Moment bounds for two spin-1 ions joined by a ligand at 100°

The cluster has six orbitals and eight electrons, with model parameters in eV:
- ions A and B: orbitals d₁ and d₂ at ε = −2.4; U = 4, J = 0.8
- ligand L: orbitals x and y at ε = −8; U = 4, J = 0.8
Each atom has Σ εᵢnᵢ + U Σ nᵢ↑nᵢ↓, plus Kanamori's (U − 5J/2)nᵢnⱼ − 2J Sᵢ·Sⱼ + J(c†ᵢ↑c†ᵢ↓cⱼ↓cⱼ↑ + h.c.) for each pair of its orbitals. The hopping −t Σσ (c†ᵢσ cⱼσ + h.c.) has t = 0.61 for A(d₁)–L(x); t = −0.61 for B(d₁)–L(x); t = 0.51 for A(d₁)–L(y) and B(d₁)–L(y); t = −0.1 for A(d₁)–B(d₁).

E(S) is this finite model's lowest energy with total spin S, measured from −22.4 eV, the rounded minimum without hopping. Do high-degree operators on single atoms or bilinears between atoms give the better lower bound?

Bounds are rounded outwards (lower ones down, upper ones up). Gaps and percentages come from the printed numbers, and those marked ≤ are rounded up.

Writing n(s) for n electrons with spin s, the interacting atoms have these lowest energies at and near their fillings:
- A and B: 1(1/2) at −2.4; 2(0) at −1.6; 2(1) at −3.2; 3(1/2) at 0.8
- L: 2(0) at −12.8; 2(1) at −14.4; 3(1/2) at −16; 4(0) at −16

Without hopping, a lowest state has 2(1) on A, 4(0) on L and 2(1) on B, at −3.2 − 16 − 3.2. With it, numerical eigenvectors give E(0) ≤ −0.30485, E(1) ≤ −0.30452 and E(2) ≤ −0.30385. For certified lower bounds we minimize ⟨H⟩ over symmetric moments that make ⟨X†Y⟩ positive semidefinite for X and Y in one list for the whole cluster, in a state annihilated by Σnᵢ − 8, by the total Sᶻ − S and S⁺, and by operators that lead to an impossible sector. The list always has 1, c, c† and the bilinears within each atom.

One route adds the bilinears between atoms, which gives the D, Q and G conditions. The other makes each interacting atom's density matrix positive, and adds the spin-½ parts of its cubic operators c†cc and quintic ones c†c†ccc, with adjoints, in which just one orbital, a hopping one, appears an odd number of times. For example, with A's orbitals numbered in order, the commutator of c₁↑ with that atom's energy is −2.4c₁↑ + 4n₁↓c₁↑ + 1.6n₂↑c₁↑ + 2.4n₂↓c₁↑ − 0.8S⁻₂c₁↓ + 0.8c†₁↓c₂↓c₂↑. Spin dressing adds Sᶻc↑ + S⁻c↓, with an ion's spin and another atom's hopping electron.

constraints | moments for each S | seconds | E(0) ≥ | E(1) ≥ | E(2) ≥ | gap/|E(0)|
atomic density matrices | 87, 173, 173 | 0.4 | −0.452 | −0.3904 | −0.3055 | 48%
those + cubic | 207, 413, 413 | 1.6 | −0.3164 | −0.3144 | −0.30386 | 3.8%
those + cubic + quintic | 487, 973, 973 | 8.4 | −0.3158 | −0.3138 | −0.30386 | 3.6%
DQG | 153, 354, 354 | 0.8 | −0.30496 | −0.30453 | −0.30386 | 0.036%
DQG + atomic density matrices | 163, 371, 371 | 1.8 | −0.30493 | −0.30453 | −0.30386 | 0.026%
both routes | 523, 1091, 1091 | 13 | −0.30490 | −0.30453 | −0.30386 | 0.016%
both + spin dressing | 636, 1343, 1343 | 24 | −0.30490 | −0.30453 | −0.30386 | ≤0.02%

For the singlet, which hopping takes down to −0.305 eV, DQG ends within 0.11 meV, while the atomic route leaves 10.95 meV. The trial states put the triplet 0.33 meV above the singlet, and the table proves at least 0.32 meV. These are some uncertified optimal moments for S = 0, each rounded on its own, where a hop is Σσ (c†c + h.c.).

mean of | first row | with cubic | DQG | last row | trial state, symmetrized
electrons in A(d₁) | 1.000 | 1.013 | 1.034 | 1.034 | 1.034
electrons in A(d₂) | 1.031 | 1.025 | 1.000 | 1.000 | 1.000
electrons in L(x) | 1.997 | 1.957 | 1.962 | 1.962 | 1.962
electrons in L(y) | 1.941 | 1.968 | 1.970 | 1.970 | 1.970
electrons in B(d₁) | 1.000 | 1.013 | 1.034 | 1.034 | 1.034
electrons in B(d₂) | 1.031 | 1.025 | 1.000 | 1.000 | 1.000
spin squared on A | 1.962 | 1.951 | 1.957 | 1.957 | 1.957
spin squared on B | 1.961 | 1.951 | 1.957 | 1.957 | 1.957
hop A(d₁)–L(x) | 0.018 | 0.284 | 0.263 | 0.264 | 0.264
hop A(d₁)–L(y) | 0.478 | 0.260 | 0.247 | 0.246 | 0.246
hop A(d₁)–B(d₁) | −1.882 | −0.108 | −0.091 | −0.087 | −0.087
hop L(x)–B(d₁) | −0.018 | −0.284 | −0.263 | −0.264 | −0.264
spin product of A and B | −1.938 | −1.923 | −1.931 | −1.931 | −1.931

Scaling every hopping changes the comparison as follows, leaving out S = 2 (within 1 meV throughout).

S | factor | E(S) ≤ | with cubic | gap | DQG | gap
0 | 0.25 | −0.020023 | −0.02019 | 0.83% | −0.020066 | 0.21%
0 | 0.5 | −0.07915 | −0.0804 | 1.6% | −0.07927 | 0.15%
0 | 2 | −1.0907 | −1.203 | 10% | −1.0939 | 0.29%
0 | 4 | −3.6091 | −4.129 | 14% | −3.6376 | 0.79%
1 | 0.25 | −0.019922 | −0.02012 | 0.99% | −0.019923 | ≤0.01%
1 | 0.5 | −0.078870 | −0.0802 | 1.7% | −0.078871 | ≤0.01%
1 | 2 | −1.09342 | −1.1736 | 7.3% | −1.09352 | ≤0.01%
1 | 4 | −3.5895 | −3.975 | 11% | −3.5968 | 0.20%